Local-energy lower bounds in the Pᵉ sector of charges −1, −1, +4 with masses 6, 1, ∞

Particles 1, 2 and 3 have charges −1, −1, +4 and masses 6, 1, ∞, and move in continuous space. With ħ = 1,
H = p₁²/12 + p₂²/2 − 4/r₁ − 4/r₂ + 1/r₁₂,
where r₁ and r₂ are measured from particle 3.
The Pᵉ sector has L = 1 and even parity. It has no s orbitals, so its continuum starts at E∞ = −12, the 2p energy of the pair (1, 3). Bound the bottom E₁ of its spectrum from below without knowing any higher level, with gaps relative to the binding energy B = E∞ − E₁.

Bounds and the final range are rounded outwards (lower ends down, upper ends up). Gaps come from the printed numbers.

Barta's inequality. Every function of the sector with L_z = 1 is A times a function of r₁, r₂, r₁₂, with wⱼ = xⱼ + iyⱼ and A = w₁z₂ − z₁w₂. Take φ = N exp(−S) with N = A, which needn't be normalizable. Writing ψ = φf gives ⟨H⟩ = ∫ |φ|² Σᵢ|∇ᵢf|²/(2mᵢ) + ⟨Hφ/φ⟩, so E₁ is at least the infimum of the local energy Hφ/φ = V + Σᵢ(ΔᵢS − |∇ᵢS|² + 2∇ᵢS·∇ᵢN/N)/(2mᵢ), as the kinetic energy annihilates N. The poles of the potential V cancel if S's slope in each distance is exactly that pair's reduced mass times its attraction, divided by 1 plus the order of N's zero where that pair meets, here 6 × 4/2, 1 × 4/2 and −(6/7) × 1/2. That gives S₀ = 12r₁ + 2r₂ − (3/7)r₁₂ and, with θᵢ the angle at particle i,
Hφ/φ = −395/28 + (6/7) cos θ₁ + (6/7) cos θ₂.
This is least on a straight line, since a stationary triangle would need all three cosines' coefficients to share a strict sign. With particle 1, 2 or 3 in the middle it is −395/28, −395/28 or −347/28, so E₁ ≥ −395/28. Dropping the repulsion gives −14, which is better. From above, 111 Hylleraas terms give E₁ ≤ −13.137229, which sets the scale B ≈ 1.137.

Cubic corrections. Take S = S₀ + P/(ℓ² + r₁² + r₂²) with ℓ = 0.4, where the cubic P leaves those slopes unchanged wherever two particles meet. Hφ/φ is concave in P, so the best P solves a convex problem. Its terms were dropped one at a time, always the one least missed on a sample of triangles. The table admits them in the reverse order, and gives the best bound so far:
term added | E₁ ≥ | gap/B
r₂² | −395/28 | 0.85
r₁³ | −395/28 | 0.85
r₂(r₁² − r₁₂²) | −13.596 | 0.40
r₂³ | −13.42 | 0.25
r₁² | −13.302 | 0.14
r₁₂³ | −13.295 | 0.14
[r₁r₂(r₁ + r₂ − r₁₂) + r₁₂(r₁² + r₂²)/2] | −13.2106 | 0.065
r₁(r₂² − r₁₂²) | −13.1963 | 0.052
r₁₂(r₁² − r₂²) | −13.1957 | 0.051
r₁₂² | −13.1888 | 0.045
With all the terms, ℓ = 0.2 gives −13.1996, ℓ = 0.9 gives −13.2162, ℓ = 2 gives −13.284 and ℓ = 5 gives −13.392.

Certificates. Clearing denominators turns Hφ/φ − E into a polynomial of degree 11, and its Bernstein coefficients are checked to be nonnegative on boxes of size and shape that cover all triangles, however large. With P's coefficients rounded, which can cost a little,
P = 0.19r₂² − 1.8r₁³ − 0.21r₂(r₁² − r₁₂²) proves E₁ ≥ −13.605;
P = 0.064r₂² − 0.79r₁³ − 0.16r₂³ − 0.23r₂(r₁² − r₁₂²) proves E₁ ≥ −13.426;
P = 0.439r₁² + 0.192r₂² − 1.03r₁³ − 0.318r₂³ − 0.103r₁₂³ − 0.334r₂(r₁² − r₁₂²) + 0.13[r₁r₂(r₁ + r₂ − r₁₂) + r₁₂(r₁² + r₂²)/2] proves E₁ ≥ −13.2128. On a few triangles, the local energy of S₀ compares as follows with that for the last P, whose three parts use the unrounded slopes:
r₁, r₂, r₁₂ | Hφ/φ for S₀ | S's three slopes | V | terms linear in S | quadratic term | Hφ/φ
0.1, 0.2, 0.3 | −12.393 | 12.2, 2.25, −0.367 | −56.667 | 60.429 | −13.412 | −9.650
0.1, 0.5, 0.4 | −14.107 | 12.1, 1.88, −0.203 | −45.500 | 46.412 | −13.955 | −13.043
0.2, 0.1, 0.1 | −14.107 | 12.1, 2.08, −0.408 | −50.000 | 52.213 | −14.547 | −12.334
0.2, 0.3, 0.4 | −12.768 | 12.0, 2.13, −0.320 | −30.833 | 31.933 | −13.267 | −12.167
0.3, 0.4, 0.5 | −12.907 | 11.7, 2.05, −0.290 | −21.333 | 21.494 | −12.810 | −12.649
0.4, 0.5, 0.1 | −14.107 | 11.6, 1.93, −0.374 | −8.000 | 8.526 | −13.221 | −12.695
0.5, 0.2, 0.4 | −13.582 | 11.3, 2.14, −0.407 | −25.500 | 26.312 | −12.579 | −11.767
0.6, 0.8, 1 | −12.907 | 11.3, 2.03, −0.232 | −10.667 | 10.465 | −12.144 | −12.346

What holds the cubic bound down at ℓ = 0.4. The dual optimum (uncertified) is a distribution over the triangles where Hφ/φ is least. Each row merges nearby triangles and shows the heaviest:
weight | r₁, r₂, r₁₂
46% | 0.228, 0.801, 0.890
40% | infinitely large, as ≈ 0 : 1.00 : 1.00 (flat)
10% | 0.083, 0.703, 0.620 (flat)
3% | infinitely large, as 1.00 : 0.42 : 0.58 (flat)
1% | all others

Higher degrees. Take S = S₀ + P/(ℓ² + r₁² + r₂²)ⁿ, with P of degree 2n + 1 and ℓ from a coarse scan:
n | coefficients | ℓ | E₁ ≥ | gap/B | seconds
1 | 10 | 0.4 | −13.1888 | 0.045 | 2
2 | 40 | 0.4 | −13.14115 | 0.0034 | 10
3 | 98 | 0.6 | −13.137889 | 5.8e-4 | 80
So −13.137889 ≤ E₁ ≤ −13.137229. The binding energy lies between 1.137229 and 1.137889.